Is there a bond in the 4fσu state of an electron and the charges 1.2 and 1.2?

An electron in ℝ³ has H = −½Δ − 1.2/r_A − 1.2/r_B in atomic units, with A and B fixed R apart. In ξ = (r_A+r_B)/R and η = (r_B−r_A)/R, the level that becomes 4f in the united atom, 4fσu, has axial angular momentum m = 0, no node in ξ and 3 nodes in η. With its energy E(R), does W = E + 1.44/R have a well, or dip under its limit at infinite R?

Bounds are rounded outwards (lower ones down, upper ones up), with the well's depth rounded down and distances after "good to" up. The percentage comes from the printed numbers.

At large R, 4fσu becomes the antisymmetric pair of n = 2 parabolic states with n₁ = 0, n₂ = 1, at −9/50. There W ≈ −9/50 + 6/(25R) − 3/R² − 5/R³ (uncertified), which repels at long range through the charges 1.2 and 0.2 of the fragments.

With E = −2p²/R², 2r_Ar_B(H−E) is the sum of X = −∂(ξ²−1)∂ + p²(ξ²−1) − 2.4Rξ on ξ > 1 and Y = −∂(1−η²)∂ + p²(1−η²) on |η| < 1. X's lowest eigenvalue α and Y's fourth β grow with p and cancel at the level, so 4fσu lies above a trial energy exactly when α + β > 0 there. On Laguerre and Legendre series, X and Y are diagonal plus a sum of squares. Dropping the squares beyond a cut gives exact floors under α and β, and zeroing the coefficients beyond it gives ceilings.
An uncertified scan of the curve suggests three distances, and their energies the trial value W = −0.175665, where p² = 0.72R + 0.0878325R²:
R = 22, p² ≈ 58.351: α ≥ −40.1962 and β ≥ 40.1969, so α + β ≥ 0.0007.
R = 23, p² ≈ 63.023: α ≤ −42.0116 and β ≤ 42.0111, so α + β ≤ −0.0005.
R = 24, p² ≈ 67.872: α ≥ −43.8265 and β ≥ 43.8274, so α + β ≥ 0.0009.
So W is under −0.175665 at 23 but above it at 22 and 24, and has a minimum between. Shorter cuts at N Laguerre and L Legendre terms of the right parity show how many that takes:
N | L | W(22) ≥ | W(23) ≤ | W(24) ≥ | well? | time
2 | 3 | −0.2281060 | −0.1633787 | −0.2290874 | undecided | 8 ms
2 | 4 | −0.1828804 | −0.1745839 | −0.1877192 | undecided | 7 ms
2 | 5 | −0.1759810 | −0.1756308 | −0.1761967 | undecided | 7 ms
3 | 6 | −0.1756619 | −0.1756685 | −0.1756663 | yes | 7 ms
3 | 7 | −0.1756592 | −0.1756689 | −0.1756584 | yes | 7 ms

Closer triples narrow it. W(22.8) is at least 7.1×10⁻⁷ under W(22.6) and 2.2×10⁻⁷ under W(23). W(22.84) is at least 8.0×10⁻⁹ under W(22.82) and 1.0×10⁻⁹ under W(22.86). So a minimum lies within 0.02 of 22.84, where W ≤ −0.1756691.

Here are more enclosures along 4fσu. The kinetic energy T, and W's slope, which the virial theorem gives as −(W+T)/R from unrounded values, are uncertified.
R | E | W + 9/50 | T | slope
14 | [−0.27069, −0.27068] | [0.01216, 0.01218] | 0.219 | −0.0036
18 | [−0.254767, −0.254766] | [0.005233, 0.005234] | 0.185 | −0.00059
22.8 | [−0.238828, −0.238827] | [0.004329, 0.004331] | 0.176 | −1.1×10⁻⁶
28 | [−0.227038, −0.227037] | [0.004390, 0.004392] | 0.176 | 2.5×10⁻⁷
37 | [−0.214769, −0.214768] | [0.004149, 0.004151] | 0.177 | −4.4×10⁻⁵
57 | [−0.20202, −0.20201] | [0.00324, 0.00326] | 0.179 | −4.0×10⁻⁵

To cover the gaps between these points, note that the product RE falls as R grows, with slope −T. So a floor under E at R keeps W ≥ −0.17572 inwards as far as (RE + 1.44)/(−0.17572):
E(28) ≥ −0.22704 gives RW ≥ −4.91712, good to 27.983.
E(27.983) ≥ −0.22707 gives RW ≥ −4.91409981, good to 27.966.
E(27.966) ≥ −0.2271 gives RW ≥ −4.9110786, good to 27.949.
E(27.949) ≥ −0.22714 gives RW ≥ −4.90833586, good to 27.933.
E(27.933) ≥ −0.22717 gives RW ≥ −4.90553961, good to 27.917.
E(27.917) ≥ −0.22719 gives RW ≥ −4.90246323, good to 27.9.
E(27.9) ≥ −0.22723 gives RW ≥ −4.899717, good to 27.884.
E(27.884) ≥ −0.22726 gives RW ≥ −4.89691784, good to 27.868.
E(27.868) ≥ −0.22729 gives RW ≥ −4.89411772, good to 27.852.
E(27.852) ≥ −0.22732 gives RW ≥ −4.89131664, good to 27.836.
In all, 838 steps reach 0, the shortest 0.0064 long at R = 22.9.

So the least W for R ≤ 28 is in [−0.17572, −0.1756691], a gap of 84% of the depth 6.06×10⁻⁵ that comes next. Leaving the well outwards costs at least 6.06×10⁻⁵ hartree, as W(28) ≥ −0.1756085. Its bottom is at least 0.0042 above −9/50, so this well is only metastable.